5 repelling beads joined by 5 springs

Classical beads a to e move in three dimensions. Each of the springs ab, bc, be, cd, de has the energy r²/2, and each of the 10 pairs of beads adds −ln r, r being their distance. Springs can cross. Enclose the lowest energy E₀.

Bounds are rounded outwards (lower ones down, upper ones up), the best c down, and energies in other dimensions up. Gaps come from the printed bounds.

For any w > 0, −ln r ≥ m(w) − wr²/2 with m = (1 + ln w)/2, and equality at w = 1/r². Giving each pair a weight w leaves Σ m(w) plus a quadratic form in the positions, with the matrix Ω = L − L(w), where L is the springs' graph Laplacian and L(w) that of the weights. So Ω ⪰ 0 proves E₀ ≥ Σ m(w).

Equal weights. The degrees are 1, 3, 2, 2, 2, and det(λ − L) = λ(λ − 2)(λ³ − 8λ² + 18λ − 10). Its lowest nonzero root, 0.8299, must cover the eigenvalue 5w of L(w), so w = 0.1659 (rounded down) and E₀ ≥ −3.99.

Paths. There are 5, 4, 1 pairs at graph distances D = 1, 2, 3. Try w = c/D². By Cauchy–Schwarz a pair's r² is at most D times the sum of r² along a shortest path, so it loads each spring there by c/D, shared equally among such paths. The loads, divided by c, are
ab: 1 + 2/2 + 1/3 = 2.3333
bc be: 1 + 2/2 + (1/2)/3 = 2.1667
cd de: 1 + 1/2 + (1/2)/3 = 1.6667
Loads up to 1 keep Ω ⪰ 0, so c ≈ 0.4286. The unrounded c gives m ≈ 0.0764, −0.6168, −1.0223 and E₀ ≥ −3.11. Testing Ω directly allows c = 0.5, for −2.34.

Free weights. E is convex in the Gram matrix of the beads, so its minimum in 4 dimensions is easy to find, and its unrounded distances give the best w, here rounded down.
pairs | D | r | w | m
ab | 1 | 1.562 | 0.409 | 0.0530
bc be | 1 | 1.484 | 0.453 | 0.1041
cd de | 1 | 1.256 | 0.634 | 0.2721
ac ae | 2 | 2.926 | 0.116 | −0.5771
bd | 2 | 2.229 | 0.201 | −0.3022
ce | 2 | 1.586 | 0.397 | 0.0381
ad | 3 | 3.790 | 0.0696 | −0.8325
Ω has the diagonal 0.289, 1.484, 0.4, 0.461, 0.4, and exact elimination finds only the positive pivots 0.289, 0.277, 0.006, 0.005. So E₀ ≥ −1.446. Weights of 14 digits (<0.01 s) give −1.4337251, and with the best of 150 descents in 3D,
−1.4337251 ≤ E₀ ≤ −1.4337250.

Relative to the spring energy, which the virial theorem fixes at 5, the gap is 51% with equal weights, 34% with paths, 18% with the best c and under 0.0001% with free weights. The relaxed optimum spans 2 dimensions (numerically), with Σx² = 8.54, 1.26 along its principal axes. In a ground state the form ½ Σ Ω_ij x_i·x_j of the 14-digit weights can't exceed their gap, 1×10⁻⁷. Past its lowest 3, the eigenvalues of that Ω exceed 0.76, so the squared distances from a plane sum to at most 3×10⁻⁷. In 1D the best found is −0.655.